Weighted Anderson clusters for the spin-½ Heisenberg kagome strip

Each cell n ∈ ℤ has spins aₙ, bₙ, cₙ, dₙ and fₙ of length ½ (ħ = 1), and

H = Σₙ [aₙ·cₙ + bₙ·cₙ + cₙ·dₙ + cₙ·fₙ + aₙ·dₙ + bₙ·fₙ + 0.5 (dₙ·aₙ₊₁ + fₙ·bₙ₊₁)].

Bound the ground-state energy per cell, e, by sharing each coupling among its copies in a finite cluster, equally and then optimally.

Gaps come from the printed, rounded bounds.

If the translates of K add up to H, then e is at least K's lowest level. All bounds are verified and rounded outwards. On the consecutive sites a₁, b₁, c₁, d₁, f₁, a₂, b₂ (written a₁…b₂), equal shares give

K = a₁·c₁ + b₁·c₁ + c₁·d₁ + c₁·f₁ + a₁·d₁ + b₁·f₁ + (1/2) (d₁·a₂ + f₁·b₂).

The sectors of K begin at −2.019 for total spin ½ (14 multiplets), −1.670 for 3/2 (14), −0.784 for 5/2 (6) and 1.75 for 7/2 (1). So e ≥ −2.019.

On a₁…c₂, equal shares give

K = (1/2) (a₁·c₁ + a₂·c₂ + b₁·c₁ + b₂·c₂ + d₁·a₂ + f₁·b₂) + c₁·d₁ + c₁·f₁ + a₁·d₁ + b₁·f₁.

The sectors of K begin at −2.136 for total spin 0 (14 multiplets), −2.3404 for 1 (28), −1.654 for 2 (20), −0.363 for 3 (7) and 1.75 for 4 (1). So e ≥ −2.341.

The lowest multiplet has ⟨a₁·c₁⟩ = 0.22 and ⟨a₂·c₂⟩ = −0.49; ⟨b₁·c₁⟩ = 0.22 and ⟨b₂·c₂⟩ = −0.49. To first order, moving part of a positive coupling to a copy with a higher mean raises the level. Optimizing and rounding gives

K = 0.8 a₁·c₁ + 0.2 a₂·c₂ + 0.8 b₁·c₁ + 0.2 b₂·c₂ + c₁·d₁ + c₁·f₁ + a₁·d₁ + b₁·f₁ + 0.5 d₁·a₂ + 0.5 f₁·b₂.

The sectors of K begin at −1.972 for total spin 0, −1.927 for 1, −1.657 for 2, −0.573 for 3 and 1.75 for 4. So e ≥ −1.972. This cluster's −1.968 in the table below uses the shares before rounding.

Matrix-product states of bond dimension χ give e ≤ −1.445 (χ = 2), −1.712 (χ = 4), −1.755 (χ = 8), −1.767 (χ = 16), −1.772 (χ = 32) and −1.773 (χ = 48). For 13 of the 32 clusters tried, picked by their results, the table has the lower bound with equal shares, that level's total spin, and the bound with optimized shares. A gap is the distance to −1.773 as a fraction of |e| ≈ 1.773.

cluster | spins | states | equal shares | total spin | gap | optimized | gap | time
a₁…b₂ | 7 | 128 | −2.019 | ½ | 14% | −2.019 | 14% | 0.01 s
a₁…c₂ | 8 | 256 | −2.341 | 1 | 32% | −1.968 | 11% | 0.02 s
d₁…b₃ | 9 | 512 | −1.884 | ½ | 6.3% | −1.884 | 6.3% | 0.01 s
c₁…b₃ | 10 | 1024 | −2.450 | 0 | 38% | −1.884 | 6.3% | 0.07 s
a₁…a₃ | 11 | 2048 | −1.961 | ½ | 11% | −1.854 | 4.6% | 0.1 s
a₁…b₃ | 12 | 4096 | −1.917 | 0 | 8.1% | −1.828 | 3.1% | 0.2 s
b₁…c₃ | 12 | 4096 | −2.437 | 1 | 37% | −1.858 | 4.8% | 0.2 s
c₁…d₃ | 12 | 4096 | −2.437 | 1 | 37% | −1.858 | 4.8% | 0.2 s
d₁…f₃ | 12 | 4096 | −1.917 | 0 | 8.1% | −1.828 | 3.1% | 0.2 s
f₁…a₄ | 12 | 4096 | −1.927 | 0 | 8.7% | −1.831 | 3.3% | 0.2 s
a₁…c₃ | 13 | 8192 | −2.096 | 3/2 | 18% | −1.826 | 3.0% | 0.4 s
d₁…b₄ | 14 | 16384 | −1.876 | 0 | 5.8% | −1.823 | 2.8% | 1 s
a₁…d₃ | 14 | 16384 | −2.032 | 0 | 15% | −1.819 | 2.6% | 1 s

So −1.819 ≤ e ≤ −1.773. The lower bound comes from the row a₁…d₃, by a separate certificate that is not printed. Optimized, a₁…a₃ already beats the −1.876 of 14 spins with equal shares. The cluster b₁…c₃, which cuts a₁·c₁, a₁·d₁, f₀·b₁ on the left and c₃·d₃, c₃·f₃, a₃·d₃, b₃·f₃ on the right, leaves an optimized gap of 0.085, which is 1.5 times the 0.055 of a₁…b₃, which cuts d₀·a₁, f₀·b₁ on the left and a₃·c₃, b₃·c₃, a₃·d₃, b₃·f₃ on the right. On a₁…a₃ optimizing gains 0.107. With the rest kept equal, reweighting aₙ·cₙ, bₙ·cₙ, cₙ·dₙ, cₙ·fₙ, aₙ·dₙ and bₙ·fₙ alone recovers 97% of the unrounded gain; dₙ·aₙ₊₁ alone, 13% (separate gains need not add up).

On a₁…d₃, the rounded shares below, listed from left to right, prove e ≥ −1.825. This cluster's −1.819 in the table above uses the shares before rounding. At the optimum, some state of the lowest level gives all copies of a term one mean. The means are uncertified.

term | copies' means at equal shares | new shares | common mean at the optimum | trial state
aₙ·cₙ | −0.70, −0.06, −0.04 | 0.17, 0.69, 0.14 | −0.223 | −0.226
bₙ·cₙ | 0.13, 0.14, −0.72 | 0.21, 0.78, 0.01 | −0.243 | −0.226
cₙ·dₙ | 0.01, −0.60, −0.001 | 0.24, 0.67, 0.09 | −0.215 | −0.226
cₙ·fₙ | −0.20, −0.22 | 0.3, 0.7 | −0.206 | −0.226
aₙ·dₙ | −0.04, −0.02, −0.66 | 0.21, 0.66, 0.13 | −0.252 | −0.227
bₙ·fₙ | −0.67, −0.64 | 0.29, 0.71 | −0.247 | −0.227
dₙ·aₙ₊₁ | −0.72, −0.26 | 0.26, 0.24 | −0.427 | −0.415
fₙ·bₙ₊₁ | −0.16, −0.13 | 0.36, 0.14 | −0.439 | −0.415

Periodic rings have the uncertified energies per cell −1.8833 for 2 cells (below [−1.819, −1.773]) and −1.7764 for 3 (inside).

With coupling J on dₙ·aₙ₊₁ and fₙ·bₙ₊₁, the cluster a₁…c₂ has these rounded best shares. The upper bounds use χ ≤ 16.

J | equal-share bound | shares of aₙ·cₙ | bₙ·cₙ | e ≥ | e ≤
0.25 | −2.254 | 1, 0 | 1, 0 | −1.736 | −1.613
0.75 | −2.471 | 0.75, 0.25 | 0.75, 0.25 | −2.245 | −2.010
1 | −2.641 | 0.6, 0.4 | 0.6, 0.4 | −2.513 | −2.291
1.5 | −3.090 | 0.499, 0.501 | 0.499, 0.501 | −3.090 | −2.901